Is there a complete gap above band 6 of a square lattice with plane group p4gm?

An atom in the infinite continuum has H = −∇² + V with

V = 5 (sin 2x sin y − sin x sin 2y).

Lengths are in units of a/2π and energies of (2πħ/a)²/2m, for a square of side a. Reciprocal vectors G = (h, j) have integer entries, and |G|² = h² + j². Bound Δ = min E₇(k) − max E₆(k), over the whole Brillouin zone of the primitive cell.

Bounds are rounded outwards (lower ones down, upper ones up), and squared distances are rounded up. Percentages and bounds on Δ come from the printed numbers, unless marked “before rounding” or “by slope”.

Term by term V ≥ −(5×2) = −10, and subdividing the cell proves V ≥ v = −7.7.

Symmetry and time reversal leave 1/8 of the zone, a triangle with corners Γ = (0, 0), X = (1/2, 0) and M = (1/2, 1/2), where |k|² ≤ 1/2. Plane waves up to a cutoff give upper bounds. On the rest H(k) ≥ d(G) = (|G| − |k|max)² − 7.7. If every d exceeds 1.8, subtracting Σ V|G⟩⟨G|V/(d − 1.8) over them (Schur) gives a lower matrix, whose levels below 1.8 are lower bounds at every k. Where a coarse search puts the edges, the two matrices give:

G² up to | waves | least d | E₆ at Γ | E₇ at Γ
2 | 9 | (√4 − 0.707)² − 7.7 ≈ −6.0 | ≤ 2.0001, no lower bound | ≤ 3.3372, no lower bound
5 | 21 | (√8 − 0.707)² − 7.7 ≈ −3.2 | ≤ 1.6702, no lower bound | ≤ 2.1202, no lower bound
13 | 45 | (√16 − 0.707)² − 7.7 ≈ 3.1 | [0.0381, 1.4366] | [0.0381, 1.5773]
29 | 97 | (√32 − 0.707)² − 7.7 ≈ 16.8 | [1.4026, 1.4105] | [1.4555, 1.4601]
53 | 177 | (√58 − 0.707)² − 7.7 ≈ 40.0 | [1.406532, 1.406554] | [1.457736, 1.457750]
90 | 293 | (√97 − 0.707)² − 7.7 ≈ 75.9 | [1.4065387, 1.4065388] | [1.4577405, 1.4577407]

With 293 waves, the symmetry points and corners show that Δ ≤ 1.4578 − 1.4065 = 0.0513:

k | levels for V = 0 | lower bands, roughly | E₆ | E₇
Γ | 0, 1 (×4), 2 (×4) | −2.397, −2.267, −2.194, −2.194, 0.582 | [1.4065, 1.4066] | [1.4577, 1.4578]
X | 1/4 (×2), 5/4 (×4), 9/4 (×2) | −2.338, −2.338, −2.191, −2.191, 0.824 | [0.8243, 0.8244] | [1.7001, 1.7002]
M | 1/2 (×4), 5/2 (×8) | −2.324, −2.324, −2.207, −2.207, 0.899 | [0.8989, 0.8990] | [1.5460, 1.5461]

In between, use that H(k) − |k|² is affine in k. Cut the domain into six cells and freeze the six lowest states of each centre. Their top Ritz value is at least E₆ and convex in k, so the corners prove E₆ ≤ 1.4284:

corners | top Ritz value there
Γ, (1/8, 0), (1/16, 1/16) | 1.4284, 1.2613, 1.3161
(1/16, 1/16), (1/8, 0), (1/8, 1/8) | 1.3064, 1.2768, 1.2010
(1/8, 0), (1/4, 0), (1/8, 1/8) | 1.2548, 1.1022, 1.2345
(1/8, 1/8), (1/4, 0), (1/4, 1/4) | 1.2045, 1.1456, 1.0512
(1/4, 0), X, (1/4, 1/4) | 1.1013, 0.8668, 1.1215
(1/4, 1/4), X, M | 1.0709, 0.9372, 1.0383

For E₇, cut the domain afresh, and in each cell add to the lower matrix a large multiple of the projector on the centre's six lowest states. That has rank six, so the least eigenvalue μ is still at most E₇. For any point c, μ − |k − c|² is concave in k, so its least value at the corners bounds the whole cell. With rounded entries this gives E₇ ≥ 1.4097:

corners | μ there | c | squared distance to c | least difference
Γ, (1/4, 0), (1/8, 1/8) | 1.4278, 1.4798, 1.4389 | (0.04, 0.04) | 0.0032, 0.0457, 0.0145 | 1.4244
(1/8, 1/8), (1/4, 0), (1/4, 1/4) | 1.4537, 1.4591, 1.4753 | (0.2, 0.09) | 0.0069, 0.0106, 0.0281 | 1.4468
(1/4, 0), (3/8, 1/8), (1/4, 1/4) | 1.4880, 1.5630, 1.4427 | (0.25, 0.22) | 0.0484, 0.0247, 0.0009 | 1.4396
(1/4, 0), X, (3/8, 1/8) | 1.4968, 1.6774, 1.5637 | (1/4, 0) | 0, 0.0625, 0.0313 | 1.4968
(1/4, 1/4), X, (1/2, 1/4) | 1.4097, 1.6496, 1.6041 | (1/4, 1/4) | 0, 0.1250, 0.0625 | 1.4097
(1/4, 1/4), (1/2, 1/4), M | 1.4770, 1.5793, 1.4500 | (0.4, 0.4) | 0.0450, 0.0325, 0.0200 | 1.4300

Conversely, E₆ ≥ 1.40653877 at Γ and E₇ ≤ 1.45774061 there too, so Δ ≤ 0.05120184. The slack is the distance to that, as a share of its size. Now bisect the worst cell repeatedly, each half keeping its parent's bound if that is better. Here the corner values and distances aren't rounded. For comparison, the last column uses only that √(E + 7.7) has slope at most 1 in k, with at least as many cells.

cells | max E₆ ≤ | min E₇ ≥ | Δ ≥ | slack | time | Δ ≥, by slope
1 + 1 | 1.5077 | 1.2113 | −0.2964 | 679% | 68 ms | −3.9108
6 + 6 | 1.4284 | 1.4097 | −0.0187 | 137% | 0.5 s | −1.5939
24 + 24 | 1.4066 | 1.4501 | 0.0435 | 15% | 1.8 s | −0.6060
24 + 100 | 1.406540 | 1.457651 | 0.051111 | 0.18% | 6.0 s | −0.1605
24 + 400 | 1.40653957 | 1.45774057 | 0.05120100 | 0.0016% | 22 s | −0.0242

So 0.05120100 ≤ Δ ≤ 0.05120184, and the gap is complete. Before rounding, the cutoff's uncertainty in the two levels behind the upper bound makes up 2.9% of this interval. Discarding the cells whose bounds rule them out puts the maximum within 0.00025 of Γ and the minimum within 0.0012 of Γ, up to symmetry.

The same proof at other depths gives:

V scaled by | max E₆ | min E₇ | Δ
0.25 | [1.9237, 1.9238] | [1.9154, 1.9155] | [−0.0084, −0.0082]
0.5 | [1.7547, 1.7548] | [2.0068, 2.0069] | [0.2520, 0.2522]
0.75 | [1.5775, 1.5776] | [1.8199, 1.8200] | [0.2423, 0.2425]
1 | [1.40653877, 1.40653957] | [1.45774057, 1.45774061] | [0.05120100, 0.05120184]

The gap opens between 0.25 and 0.5 times this depth.